Building the Kantorovich potential of five electrons on 9 sites of a honeycomb lattice

A finite lattice model has five electrons, at most one per site. Along two unit vectors at 60°, the sites are A (4,0), B (2,1), C (4,1), D (2,2), E (3,2), F (0,3), G (1,3), H (3,3), J (4,3):

       A
    B   C
     D E
  F G   H J

The Coulomb pair energy 120/r is rounded to w = 120, 69, 60, 45, 40, 35, 33, 30 at squared distances r² = 1, 3, 4, 7, 9, 12, 13, 16. The mean occupations are ρ = A 0.9, B 0.5, C 0.8, D 0.5, E 0.5, F 0.9, G 0.5, H 0.2, J 0.2. A plan is a mixture of configurations (lists of occupied sites) with these means, and V is the least mean repulsion of any plan. No quantum state with these occupations has less.

The pair energies are
   B   C   D   E  F   G   H   J
A 69 120  60  69 33  40  45  40
B     60 120  69 60  69  45  35
C         69 120 35  45  69  60
D            120 69 120  69  45
E                45  69 120  69
F                   120  40  30
G                        60  40
H                           120

Given any potential u on the sites, call a configuration's repulsion minus its sum of u its net energy. If c is the lowest of the 126 net energies, averaging gives V ≥ c + Σ u_i ρ_i. Start from the Hartree potential Σ_{j≠i} w_ij ρ_j, rounded: u = A 262, B 309, C 312, D 374, E 365, F 219, G 329, H 303, J 230. The lowest is ABEGJ, with c = 569 − 262 − 309 − 365 − 329 − 230 = −926, so V ≥ −926 + 1477.6 = 551.6.

If every lowest configuration has at most k electrons in a set S, but ρ(S) > k, raising u on S by δ gains δ(ρ(S) − k), until a fuller configuration ties. Each step scans many sets for an S with a large gain. It lists the configurations that are lowest, then one that ties with them soonest and its present net energy. A site written twice counts double, and is raised by 2δ.
1. S = ACEF has ρ = 3.1 but gets 2 from ABEGJ. ADEFJ has 3 there, at 580 − 262 − 374 − 365 − 219 − 230 = −870, so δ = 56. Now u = (318, 309, 368, 374, 421, 275, 329, 303, 230), c = −1038, V ≥ 613.2.
2. S = ABCFG has ρ = 3.6 but gets at most 3 from ABEGJ, ADEFJ. ABCEG has 4 there, at 730 − 318 − 309 − 368 − 421 − 329 = −1015, so δ = 23. Now u = (341, 332, 391, 374, 421, 298, 352, 303, 230), c = −1107, V ≥ 627.
3. S = ABCDFGJ has ρ = 4.3 but gets 4 from ABCEG, ABEGJ, ACEFG. ACDFJ has 5 there, at 561 − 341 − 391 − 374 − 298 − 230 = −1073, so δ = 34. Now u = (375, 366, 425, 408, 421, 332, 386, 303, 264), c = −1243, V ≥ 637.2.
4. S = BDFGH has ρ = 2.6 but gets 2 from ABCEG, ABEGJ, ACDFJ, ACEFG. BCEFG has 3 there, at 692 − 366 − 425 − 421 − 332 − 386 = −1238, so δ = 5. Now u = (375, 371, 425, 413, 421, 337, 391, 308, 264), c = −1253, V ≥ 640.2.
5. S = ABCFH has ρ = 3.3 but gets at most 3 from ABCEG, ABEGJ, ACDFJ, ACEFG, BCEFG. ABCEF has 4 there, at 680 − 375 − 371 − 425 − 421 − 337 = −1249, so δ = 4. Now u = (379, 375, 429, 413, 421, 341, 391, 312, 264), c = −1265, V ≥ 641.4.
6. S = ABDFG has ρ = 3.3 but gets 3 from ABCEF, ABCEG, ACDFH, ACDFJ, ACEFG, BCEFG. ABCFG has 4 there, at 651 − 379 − 375 − 429 − 341 − 391 = −1264, so δ = 1. Now u = (380, 376, 429, 414, 421, 342, 392, 312, 264), c = −1268, V ≥ 641.7.
7. S = ABCDDEFG has ρ = 5.1 but gets 5 from ABCEF, ABCEG, ABCFG, ABEFG, ACDFH, ACDFJ, ACEFG, BCEFG. ABCDF has 6 there, at 695 − 380 − 376 − 429 − 414 − 342 = −1246, so δ = 22. Now u = (402, 398, 451, 458, 443, 364, 414, 312, 264), c = −1378, V ≥ 643.9.

The lowest configurations can now be mixed into ρ, and such a plan attains the bound:
probability | configuration | repulsion | sum of u
0.2 | ABEFG | 69 + 69 + 33 + 40 + 69 + 60 + 69 + 45 + 69 + 120 = 643 | 2021
0.2 | ACDFH | 120 + 60 + 33 + 45 + 69 + 35 + 69 + 69 + 69 + 40 = 609 | 1987
0.2 | ACDFJ | 120 + 60 + 33 + 40 + 69 + 35 + 60 + 69 + 45 + 30 = 561 | 1939
0.1 | ABCEG | 69 + 120 + 69 + 40 + 60 + 69 + 69 + 120 + 45 + 69 = 730 | 2108
0.1 | ABCFG | 69 + 120 + 33 + 40 + 60 + 60 + 69 + 35 + 45 + 120 = 651 | 2029
0.1 | ACDEF | 120 + 60 + 69 + 33 + 69 + 120 + 35 + 120 + 69 + 45 = 740 | 2118
0.1 | BCEFG | 60 + 69 + 60 + 69 + 120 + 35 + 45 + 45 + 69 + 120 = 692 | 2070
Hence V = 0.2·643 + 0.2·609 + 0.2·561 + 0.1·730 + 0.1·651 + 0.1·740 + 0.1·692 = 643.9, which is 94.82 below the mean field, Σ_{i<j} w_ij ρ_i ρ_j = 738.72. Relative to that 94.82, the gap was 97% initially, 18% after step 2, 3.9% after step 4 and 2.3% after step 6.